Temple and Schur bounds for Cr₂Mn₂ as an open chain of 4

Sites 1, 4 are Cr³⁺ (s = 3/2); sites 2, 3 are Mn²⁺ (s = 5/2). H = Σ J Sᵢ·Sⱼ over 3 bonds (model values, cm⁻¹):
J = 5 on 1–2, 3–4
J = 2 on 2–3
Bound E(S), the lowest energy of total spin S, and find the ground state's spin.

Bounds are rounded outwards (lower ones down, upper ones up), and the squared elements w and the terms of Schur's sum are rounded up. Errors and differences come from the printed numbers.

With S(…) summing spins, H is H₀ = 5 S₁·S₂ + 5 S₃·S₄ plus V = 2 S₂·S₃. If S(1,2) and S(3,4) have spins a and b, H₀ has Kambe's levels ε = 2.5 a(a+1) + 2.5 b(b+1) − 62.5. Also 2 S₂·S₃ ≥ −2×(5/2)×(5/2 + 1) = −17.5.

By Weyl, a sector's nth level is at least its nth ε − 17.5; ρ is this bound for n = 2. Its first Kambe state has ⟨H⟩ = η ≥ E, where each bond of V adds J × projection factors × the dot product of the groups it joins. V's squared elements w to other states follow from 6j symbols, and only nonzero ones are listed. Temple gives E ≥ η − Σw/(ρ − η) if η < ρ. The Schur complement gives E ≥ L if L < ρ and Σ w/(ε − 17.5 − L) ≤ η − L.

S = 0, 4 multiplets: (a, b) = (1, 1) at ε = −52.5, (2, 2) at −32.5, (3, 3) at −2.5, (4, 4) at 37.5.
  η = −52.5 + 2×(7/4)×(7/4)×(−2) = −64.75, and ρ = −50.
  To (2, 2) at −32.5: w = 2²×1323/320 < 16.538
  Temple: E ≥ −64.75 − 16.538/14.75 ≥ −65.872.
  Schur: L = −65.797 works, as 16.538/15.797 ≤ 1.04691 ≤ 1.047.

S = 1, 10 multiplets: (a, b) = (1, 1) at ε = −52.5, (1, 2) at −42.5, (2, 1) at −42.5, (2, 2) at −32.5, …
  η = −52.5 + 2×(7/4)×(7/4)×(−1) = −58.625, and ρ = −60.
  To (1, 2) at −42.5: w = 2²×1029/256 < 16.08
  To (2, 1) at −42.5: w = 2²×1029/256 < 16.08
  To (2, 2) at −32.5: w = 2²×3969/1280 < 12.41
  Temple fails, as η ≥ ρ.
  Schur: L = −65.394 works, as 16.08/5.394 + 16.08/5.394 + 12.41/15.394 ≤ 2.9811 + 2.9811 + 0.8062 = 6.7684 ≤ 6.769.

S = 2, 14 multiplets: (a, b) = (1, 1) at ε = −52.5, (1, 2) at −42.5, (2, 1) at −42.5, (2, 2) at −32.5, …
  η = −52.5 + 2×(7/4)×(7/4) = −46.375, and ρ = −60.
  To (1, 2) at −42.5: w = 2²×9261/1280 < 28.941
  To (2, 1) at −42.5: w = 2²×9261/1280 < 28.941
  To (2, 2) at −32.5: w = 2²×9261/6400 < 5.7882
  Temple fails, as η ≥ ρ.
  Schur: L = −63.473 works, as 28.941/3.473 + 28.941/3.473 + 5.7882/13.473 ≤ 8.33315 + 8.33315 + 0.42962 = 17.09592 ≤ 17.098.

S = 3, 15 multiplets: (a, b) = (1, 2) at ε = −42.5, (2, 1) at −42.5, (2, 2) at −32.5, (1, 3) at −27.5, …
  η = −42.5 + 2×(7/4)×(11/12)×2 = −433/12, between −36.0834 and −36.0833. The lowest ε is degenerate, so Weyl's E ≥ −60 stands.

Diagonalization certifies −65.48041 ≤ E(0) ≤ −65.48040. Errors from that upper end, relative to η − E ≈ −64.75 + 65.4804 = 0.7304, with Schur and Ritz keeping the lowest Kambe states exactly:
  Weyl: ≥ −70 (619%)
  Temple: ≥ −65.872 (54%)
  1 state: ≥ −65.797 (43%), ≤ −64.75 (100%)
  2 states: ≥ −65.48136 (0.13%), ≤ −65.4725 (1.1%)
  3 states: ≥ −65.48041 (<0.01%), ≤ −65.48039 (<0.01%)
Second-order perturbation theory, −64.75 − 16.538/20 ≈ −65.577, is too low by 13% of η − E.

For other spins Weyl gives E(4) ≥ −50 from (2, 2), E(5) ≥ −35 from (2, 3), E(6) ≥ −20 from (3, 3), and no less for the rest. So S = 0 is lowest, by between −65.394 + 65.4804 = 0.0864 and −58.625 + 65.48041 = 6.85541 cm⁻¹.